When does a Dirac level dive? Critical couplings of the softened Coulomb field (r + 0.3)/(r² + 0.3r + 0.09) in two dimensions

In the continuum in two dimensions (ħ = c = 1, unit mass), the radial Dirac equations are G′ + κG/r = (1 + E − V)F and F′ − κF/r = (1 − E + V)G. Here V = −ζf, with f = (r + 0.3)/(r² + 0.3r + 0.09). For κ = −1/2, 1/2 and −3/2, bound the ζ at which the lowest level reaches the lower continuum, E = −1. Errors are relative to that ζ.

Bounds are rounded outwards (lower ones down, upper ones up). Errors come from the printed numbers.

At E = −1, eliminating F leaves the form ∫[(G′ + κG/r)²/(ζf) + (2 − ζf)G²] dr, which is positive until the level dives. Completing the square with any y(r) gives ζ ≥ inf L, where L = (2 + y′ − 2κy/r)/((1 + y²)f). Setting the form to zero for a trial G, with averages in G², gives ζ ≤ (1 + √(1 + PK))/P, with P = ⟨f⟩ and K = ⟨(G′/G + κ/r)²/f⟩. From a simple start, and with coefficients from convex optimization, each step adds the term that does best and can be rounded and proved in interval arithmetic, with near ties going to the shorter formula. A few of the others, picked by rank, are compared with it, using unrounded and uncertified optima. The tables give L at a few radii, the lower bound's error, and the time to round and prove it. Errors are measured from the middle of a validated node count's interval.

Take κ = −1/2.
1. With y = 0.6, L = (2 + 0.6/r)/(1.36f) ≥ 1.32, tightest at r ≈ 0.30.
2. Adding r e^(−0.5r) removes 92% of the error. That gain would be 97% as large with e^(−2r) and 36% with r/√(0.04 + r²). With y = 0.06 + 1.71r e^(−0.5r), y′ + y/r = 0.06/r + 0.855(4 − r)e^(−0.5r) and L ≥ 1.75, tightest at r ≈ 0.18 and 1.0.
3. Adding ln(1 + 5r) removes 61% of the error. That gain would be 99% as large with e^(−5r) and 45% with √r. The constant drops out. With y = 1.1r e^(−0.5r) + 0.232 ln(1 + 5r), y′ + y/r = 0.55(4 − r)e^(−0.5r) + 0.232(ln(1 + 5r)/r + 5/(1 + 5r)) and L ≥ 1.773, tightest at r ≈ 0.22 and 0.85.
4. Adding r/(0.2 + r) removes 82% of the error. That gain would be 53% as large with r/√(0.01 + r²) and under 1% with a constant. With y = −0.13r e^(−0.5r) + 0.874 ln(1 + 5r) − 0.453r/(0.2 + r), y′ + y/r = 0.065(r − 4)e^(−0.5r) + 0.874(ln(1 + 5r)/r + 5/(1 + 5r)) − 2.265(2 + 5r)/(1 + 5r)² and L ≥ 1.7849, tightest at r ≈ 0, 0.19 and 0.62.
A node count gives 1.78758 < ζ < 1.78759.
step | L(0.04) | L(0.16) | L(0.38) | L(0.8) | L(2) | error | time
1 | 3.81 | 1.50 | 1.35 | 1.78 | 3.45 | 26% | 20 ms
2 | 2.045 | 1.751 | 1.781 | 1.764 | 1.981 | 2.1% | 90 ms
3 | 1.863 | 1.778 | 1.781 | 1.774 | 1.985 | 0.82% | 0.1 s
4 | 1.7905 | 1.7851 | 1.7858 | 1.7862 | 1.8365 | 0.15% | 0.3 s
G = √r e^(−1.9r) has P ≈ 1.84210 and K = ⟨1.9²/f⟩ ≈ 2.36740, so ζ ≤ 1.800 (0.69%).

Take κ = 1/2.
1. With y = −0.6, L = (2 + 0.6/r)/(1.36f) ≥ 1.32, tightest at r ≈ 0.30.
2. Adding 1/√r removes 93% of the error. That gain would be 95% as large with 1/(0.1 + r). With y = 1.3 − 1.08/√r, y′ − y/r = −1.3/r + 1.62/r^(3/2) and L ≥ 2.297, tightest at r ≈ 0.18 and 0.69.
3. Adding r/(0.01 + r²) removes 56% of the error. That gain would be 86% as large with r/(0.1 + r). With y = 1.66 − 1.58/√r + 0.18r/(0.01 + r²), y′ − y/r = −1.66/r + 2.37/r^(3/2) − 0.36r²/(0.01 + r²)² and L ≥ 2.341, tightest at r ≈ 0.051, 0.26 and 0.78.
A node count gives 2.37513 < ζ < 2.37514.
step | L(0.04) | L(0.17) | L(0.41) | L(0.84) | L(2) | error | time
1 | 3.81 | 1.47 | 1.37 | 1.83 | 3.45 | 44% | 20 ms
2 | 2.943 | 2.304 | 2.335 | 2.315 | 3.045 | 3.3% | 90 ms
3 | 2.361 | 2.374 | 2.357 | 2.344 | 2.794 | 1.4% | 0.3 s
G = r^(3/2) e^(−2.9r) has P ≈ 1.45380 and K = ⟨(2/r − 2.9)²/f⟩ ≈ 3.53142, so ζ ≤ 2.392 (0.71%). G = r^(5/2) e^(−7.2√r) has P ≈ 1.41321 and K = ⟨(3/r − 3.6/√r)²/f⟩ ≈ 3.23653, so ζ ≤ 2.3783 (0.13%).

Take κ = −3/2.
1. With y = 0.7, L = (2 + 2.1/r)/(1.49f) ≥ 2.54, tightest at r ≈ 0.48.
2. Adding r/(1 + r) removes 97% of the error. That gain would be 96% as large with e^(−r). With y = 0.01 + 2.017r/(1 + r), y′ + 3y/r = 0.03/r + 2.017(4 + 3r)/(1 + r)² and L ≥ 2.9147, tightest at r ≈ 0.23 and 0.84.
3. Adding r/(1 + r²) removes 30% of the error. That gain would be 73% as large with r e^(−r). With y = 0.016 + 2.15r/(1 + r) − 0.119r/(1 + r²), y′ + 3y/r = 0.048/r + 2.15(4 + 3r)/(1 + r)² − 0.238(2 + r²)/(1 + r²)² and L ≥ 2.9176, tightest at r ≈ 0.31 and 1.0.
A node count gives 2.92431 < ζ < 2.92432.
step | L(0.1) | L(0.3) | L(0.55) | L(0.97) | L(2) | error | time
1 | 5.02 | 2.72 | 2.56 | 2.91 | 4.17 | 13% | 20 ms
2 | 2.9661 | 2.9172 | 2.9205 | 2.9168 | 3.061 | 0.33% | 0.1 s
3 | 3.0165 | 2.9181 | 2.9220 | 2.9176 | 2.9958 | 0.23% | 0.2 s
G = r^(3/2) e^(−3r) has P ≈ 1.48728 and K = ⟨3²/f⟩ ≈ 6.93702, so ζ ≤ 2.9343 (0.34%). G = r^(5/2) e^(−7.4√r) has P ≈ 1.46588 and K = ⟨(1/r − 3.7/√r)²/f⟩ ≈ 6.71612, so ζ ≤ 2.9288 (0.15%).

The local and trial bounds alone prove that κ = −1/2 dives before κ = 1/2, and prove that κ = 1/2 dives before κ = −3/2.